Enclosing the natural occupation numbers of 8-oxoguanine

8-Oxoguanine, C₅H₅N₅O₂, has the SMILES Nc1nc2[nH]c(=O)[nH]c2c(=O)[nH]1, whose order numbers its heavy atoms. It is held planar, with these (y, z) in Å: N1 (1.11, 2.90), C2 (0.54, 1.66), N3 (1.32, 0.60), C4 (0.64, −0.57), N5 (1.20, −1.83), C6 (0.20, −2.83), O7 (0.37, −4.03), N8 (−0.99, −2.11), C9 (−0.73, −0.74), C10 (−1.61, 0.38), O11 (−2.83, 0.44), N12 (−0.83, 1.59), H on N1 (2.12, 2.95), H on N1 (0.58, 3.75). The other hydrogens lie on the outer bisectors, with N–H = 1.01 Å. Ĥ is the Coulomb Hamiltonian of 8 of its 16 valence π electrons (78 electrons in all are frozen) in 8 orbitals: π₅² π₆² π₇² π₈² of Hartree–Fock (RHF) in 6-31G, and the 4 virtual π combinations closest to the STO-3G space. Its rounded integrals define a finite-basis problem, not the continuum one. Energies are in mEh, with totals counted from E(RHF) = −613.996 Eh. The Fock levels are π₅ −475 (43% on N8), π₆ −451 (34% on N1), π₇ −413 (33% on N3), π₈ −298 (30% on C9), π₉ 162 (31% on C4), π₁₀ 206 (34% on C2), π₁₁ 281 (51% on C6) and π₁₂ 387 (24% on C9). Percentages are uncertified weights of orbitals on atoms and, below, of vectors in excitations i → a of the RHF determinant (only the largest are listed).

ψ is the lowest of 1764 ¹A′ states (in Cs), and n₁ ≥ … ≥ n₈ are the eigenvalues of its spin-summed one-electron density matrix. Given sharp floors L under its energy and β under the next level, bound them from the energies E and occupations of trial states φ: configuration interaction truncated by excitation rank. Bounds are rounded outwards. Widths are taken from the printed bounds; other table entries, intermediate steps and diagnostics use unrounded values.

As an exception, sums of occupations come from their rounded bounds. The margin (±) from Weyl's inequality is rounded up.

The second ¹A′ level (79% π₈ → π₉), rounded down, is β = 221. A verified Cholesky factorization of Ĥ − β plus a rank-one term proves that only ψ lies below it (this step needs the whole matrix, and is not timed below). A converged Temple bound gives L ≈ −35.0614. By Eckart, the angle between φ and ψ has sin²θ ≤ (E − L)/(β − L). Half of any orbital's occupation is a probability, sin²α, and no measurement separates two states by more than their angle, so α moves by at most θ. By min–max this holds for each n_k.

CISD lies 1.2675 above L, so θ ≤ arcsin √(1.2675/256.061) ≈ 0.07042. Its n₅ = 0.0269 has α = 0.1163, so ψ's lies between 2 sin²(0.1163 − θ) and 2 sin²(0.1163 + θ), in [0.004, 0.069]. Its n₄ = 1.9629 has α = 1.4342, so ψ's lies between 2 sin²(1.4342 − θ) and 2 sin²(1.4342 + θ), in [1.915, 1.992]. Weyl's inequality with the trace distance gives only n₅ = 0.0269 ± 0.141, which does not even prove it positive. The last column divides by the uncertified true n₅ = 0.0298.
φ | dimension | ms to find φ | E − L | θ ≤ | true θ (uncertified) | n₄ of φ | of ψ | n₅ of φ | of ψ | width/n₅
RHF | 1 | <0.1 | 35.1 | 0.380 | 0.21 | 2 | [1.726, 2] | 0 | [0, 0.274] | 9.2
CISD | 153 | 1 | 1.27 | 0.0705 | 0.031 | 1.9629 | [1.915, 1.992] | 0.0269 | [0.004, 0.069] | 2.2
CISDT | 569 | 19 | 0.726 | 0.0533 | 0.021 | 1.9612 | [1.926, 1.986] | 0.0282 | [0.008, 0.059] | 1.7
CISDTQ | 1195 | 160 | 0.0125 | 0.00699 | 0.0023 | 1.9592 | [1.9551, 1.9631] | 0.0297 | [0.0264, 0.0333] | 0.23
CISDTQ5 | 1611 | 380 | 0.00427 | 0.00409 | 0.0013 | 1.9592 | [1.9568, 1.9615] | 0.0298 | [0.0278, 0.0318] | 0.13

With CISDTQ5's θ ≤ 0.00409:
occupation | φ's natural orbital | in φ | α | in ψ
n₁ | 95% π₅ | 1.9895 | 1.4981 | [1.9882, 1.9907]
n₂ | 84% π₆ | 1.9884 | 1.4945 | [1.9871, 1.9896]
n₃ | 82% π₇ | 1.9797 | 1.4699 | [1.9780, 1.9814]
n₄ | 96% π₈ | 1.9592 | 1.4274 | [1.9568, 1.9615]
n₅ | 79% π₉ | 0.0298 | 0.1223 | [0.0278, 0.0318]
n₆ | 73% π₁₀ | 0.0238 | 0.1094 | [0.0220, 0.0257]
n₇ | 86% π₁₁ | 0.0175 | 0.0938 | [0.0160, 0.0191]
n₈ | 90% π₁₂ | 0.0121 | 0.0780 | [0.0109, 0.0135]

The weak occupations, from n₅ on, add up to [0.076, 0.091], while 8 less the others gives [0.076, 0.090]. Between 0.02 and 1.98, a common rule for choosing active orbitals, lie n₄ to n₆, and n₃ remains undecided. Lowering L by 0.1 would widen n₅ to [0.020, 0.041], by 1 to [0.007, 0.068] and by 10 to [0, 0.195].